Lattice gas on the ruby lattice, with V₁, V₂, W₁ and W₂

The infinite ruby lattice has sites (−1,−1), (2,−1), (1,1), (3,1), (−1,2), (1,3), repeated with periods (5,0) and (0,5), with metric R² = x² + xy + y². Each site has an occupation n = 0 or 1, and H = Σ V nᵢnⱼ + Σ W nᵢnⱼnₖ, counting each pair once, with couplings labelled by symmetry class. W₁ acts on every image of the equilateral triangle (1,1), (3,1), (1,3) (1/3 per site). W₂ acts on every image of the right triangle (2,−1), (1,1), (3,1) (2 per site).

class | R² | example | pairs per site
1 | 3 | (2,−1) to (1,1) | 1
2 | 4 | (1,1) to (3,1) | 1

Bound the least energy per site E₀ at each density θ from 0 to 1, for (V₁, V₂, W₁, W₂) = (10, 5, 3, −2), (−5, 5, 1, 1), (4, 2, −1, 1), (5, 2, −2, 1) and (20, −13, 3, 11).

With spatial averages θ = ⟨n⟩, P = ⟨nᵢnⱼ⟩ and T = ⟨nᵢnⱼnₖ⟩, the energy per site is E = V₁P₁ + V₂P₂ + (1/3)W₁T₁ + 2W₂T₂. An inequality that holds in every state of a small cluster can be averaged over all the cluster's symmetry images. That makes it a linear constraint on these moments in any configuration, periodic or not. Below, a, b, c, … are the values on a cluster's sites, in order, and brackets give the classes of their pairs. Coexisting domains of two structures attain the chord between their points (θ, E). Kanamori's method proves a chord to be E₀ by writing E minus the chord as a sum of nonnegative terms.

For (10, 5, 3, −2), E = 10P₁ + 5P₂ + T₁ − 4T₂. A search of periodic cells suggests these structures, with moments (θ, P₁, P₂, T₁, T₂):
I: the empty lattice; (0, 0, 0, 0, 0); E = 0
II: particles only where y ≡ 2, 3 mod 5 (6-site cell); (1/3, 0, 0, 0, 0); E = 0
III: particles only where y ≡ 1, 4, 7, 8 mod 10 (12-site cell); (1/2, 0, 1/6, 0, 0); E = 5/6
IV: vacancies only where x ≡ 2, 3 mod 5 (6-site cell); (2/3, 1/3, 1/3, 0, 1/3); E = 11/3
V: the full lattice; (1, 1, 1, 1, 1); E = 12

On the right triangle a (2,−1), b (1,1), c (3,1) [ab in class 1; abc in T₂], L₁ = ⟨ab(1−c)⟩ = P₁ − T₂ ≥ 0.
Chord I–II is exact, as E = 4L₁ + 6P₁ + 5P₂ + T₁ ≥ 0.
On the equilateral triangle a (1,1), b (3,1), c (1,3) [all pairs in class 2], the integer N = a+b+c has ⟨N⟩ = 3θ and ⟨N²⟩ = 3θ + 6P₂, so (N−1)(N−2) ≥ 0 gives L₂ = 1 − 3θ + 3P₂ ≥ 0.
Chord II–III is exact, as E − (5θ − 5/3) = 4L₁ + (5/3)L₂ + 6P₁ + T₁ ≥ 0.
On (2,−1), (1,1) [in class 1], L₃ = ⟨(1−a)(1−b)⟩ = 1 − 2θ + P₁ ≥ 0.
Chord III–IV is exact, as E − (17θ − 23/3) = 4L₁ + (5/3)L₂ + 6L₃ + T₁ ≥ 0.
On (1,1), (3,1) [in class 2], L₄ = ⟨(1−a)(1−b)⟩ = 1 − 2θ + P₂ ≥ 0.
On (1,1), (3,1), (1,3) [all pairs in class 2; abc in T₁], ⟨a(1−b)(1−c) + b(1−a)(1−c) + c(1−a)(1−b)⟩ = 3θ − 6P₂ + 3T₁, so L₅ = θ − 2P₂ + T₁ ≥ 0.
Chord IV–V is exact, as E − (25θ − 13) = 4L₁ + 6L₃ + 7L₄ + L₅ ≥ 0.

So at chemical potential μ the ground state has θ = 1/3 for 0 < μ < 5, θ = 1/2 for 5 < μ < 17 and θ = 2/3 for 17 < μ < 25. A linear program at fixed θ also bounds E₀, starting from the range that the one-site moment leaves each term alone (Fréchet's inequalities). The table gives its bound at the θ of II, III and IV as larger clusters are admitted, and the worst gap there, relative to the 61/24 by which III beats a random arrangement with the same θ, which has E = 27/8.

θ | 1/3 | 1/2 | 2/3 | gap
each term alone (Fréchet) | −4/3 | −2 | 7/3 | 111%
plus L on ≤ 3 sites | 0 | 5/6 | 11/3 | 0

For (−5, 5, 1, 1), E = −5P₁ + 5P₂ + (1/3)T₁ + 2T₂. The candidates are:
I: θ = 0, E = 0
VI: particles only where x − y ≡ 0 mod 3 (18-site cell); (1/3, 1/3, 0, 0, 0); E = −5/3
VII: vacancies only where x − y ≡ 0 mod 3 (18-site cell); (2/3, 2/3, 1/3, 0, 1/3); E = −1
V: θ = 1, E = 7/3

On the sites of L₃, L₆ = ⟨a(1−b)⟩ = θ − P₁ ≥ 0.
Chord I–VI is exact, as E + 5θ = 5L₆ + 5P₂ + (1/3)T₁ + 2T₂ ≥ 0.
On (2,−1), (1,1), (3,1) [ab in class 1; bc in 2; abc in T₂], L₇ = ⟨b(1−a)(1−c)⟩ = θ − P₁ − P₂ + T₂ ≥ 0.
Chord VI–VII is exact, as E − (2θ − 7/3) = (7/3)L₂ + 3L₆ + 2L₇ + (1/3)T₁ ≥ 0.
Chord VII–V is exact, as E − (10θ − 23/3) = (23/3)L₄ + (1/3)L₅ + 3L₆ + 2L₇ ≥ 0.
So θ = 1/3 for −5 < μ < 2 and θ = 2/3 for 2 < μ < 10.

For (4, 2, −1, 1), E = 4P₁ + 2P₂ − (1/3)T₁ + 2T₂. The candidates are:
I: θ = 0, E = 0
II: θ = 1/3, E = 0
III: θ = 1/2, E = 1/3
VIII: vacancies only at (−1,−1), (−1,2), (1,3), (3,6), with periods (5,0), (−5,10) (12-site cell); (2/3, 1/3, 1/3, 0, 1/6); E = 7/3
IX: vacancies only at (−1,−3), (1,1), (2,4), with periods (5,0), (−5,10) (12-site cell); (3/4, 1/2, 1/2, 1/4, 1/4); E = 41/12
V: θ = 1, E = 23/3

On the sites of L₅, ⟨ab(1−c) + ac(1−b) + bc(1−a)⟩ = 3P₂ − 3T₁, so L₈ = P₂ − T₁ ≥ 0.
Chord I–II is exact, as E = (1/3)L₈ + 4P₁ + (5/3)P₂ + 2T₂ ≥ 0.
On the sites of L₅, L₉ = ⟨(1−a)(1−b)(1−c)⟩ = 1 − 3θ + 3P₂ − T₁ ≥ 0.
Chord II–III is exact, as E − (2θ − 2/3) = (1/3)L₂ + (1/3)L₉ + 4P₁ + 2T₂ ≥ 0.
On the rectangle a (2,−1), b (4,−1), c (1,1), d (3,1), add these lines, whose means follow the arrows:
  −(a + b + c + d) → −4θ
  abc + abd + acd + bcd → 4T₂
Over 2⁴ states the least sum is −2, so L₁₀ = 1 − 2θ + 2T₂ ≥ 0.
Chord III–VIII is exact, as E − (12θ − 17/3) = (1/3)L₂ + 4L₃ + (1/3)L₉ + L₁₀ ≥ 0.
Chord VIII–IX is exact, as E − (13θ − 19/3) = 4L₃ + L₄ + (1/3)L₉ + L₁₀ ≥ 0.
Chord IX–V is exact, as E − (17θ − 28/3) = 6L₃ + 3L₄ + 2L₇ + (1/3)L₉ ≥ 0.
So θ = 1/3 for 0 < μ < 2, θ = 1/2 for 2 < μ < 12, θ = 2/3 for 12 < μ < 13 and θ = 3/4 for 13 < μ < 17. At θ = 1/2 the linear program's bound, with Fréchet's inequalities always kept, drops from 1/3 to 5/18 without L₉. No other single L matters there.

For (5, 2, −2, 1), E = 5P₁ + 2P₂ − (2/3)T₁ + 2T₂. The candidates are:
I: θ = 0, E = 0
II: θ = 1/3, E = 0
III: θ = 1/2, E = 1/3
IX: θ = 3/4, E = 23/6
V: θ = 1, E = 25/3

Chord I–II is exact, as E = (2/3)L₈ + 5P₁ + (4/3)P₂ + 2T₂ ≥ 0.
Chord II–III is exact, as E − (2θ − 2/3) = (2/3)L₉ + 5P₁ + 2T₂ ≥ 0.
Chord III–IX is exact, as E − (14θ − 20/3) = 5L₃ + (2/3)L₉ + L₁₀ ≥ 0.
Chord IX–V is exact, as E − (18θ − 29/3) = 7L₃ + 2L₄ + 2L₇ + (2/3)L₉ ≥ 0.
So θ = 1/3 for 0 < μ < 2, θ = 1/2 for 2 < μ < 14 and θ = 3/4 for 14 < μ < 18. At θ = 1/2 the linear program's bound drops from 1/3 to 2/9 without L₉. No other single L matters there.

For (20, −13, 3, 11), E = 20P₁ − 13P₂ + T₁ + 22T₂. The candidates are:
I: θ = 0, E = 0
X: particles only where x ≡ 1, 3 mod 5 (6-site cell); (1/2, 0, 1/2, 1/2, 0); E = −6
IX: θ = 3/4, E = 37/4
V: θ = 1, E = 30

Chord I–X is exact, as E + 12θ = 12L₅ + 11L₈ + 20P₁ + 22T₂ ≥ 0.
Chord X–IX is exact, as E − (61θ − 73/2) = 31L₃ + L₅ + 11L₇ + (11/2)L₁₀ ≥ 0.
Chord IX–V is exact, as E − (83θ − 53) = 42L₃ + 11L₄ + L₅ + 22L₇ ≥ 0.
So θ = 1/2 for −12 < μ < 61 and θ = 3/4 for 61 < μ < 83. At θ = 1/2 the linear program's bound drops from −6 to −13/2 without L₅. No other single L matters there.

The searches whose results were kept took 0.5 s.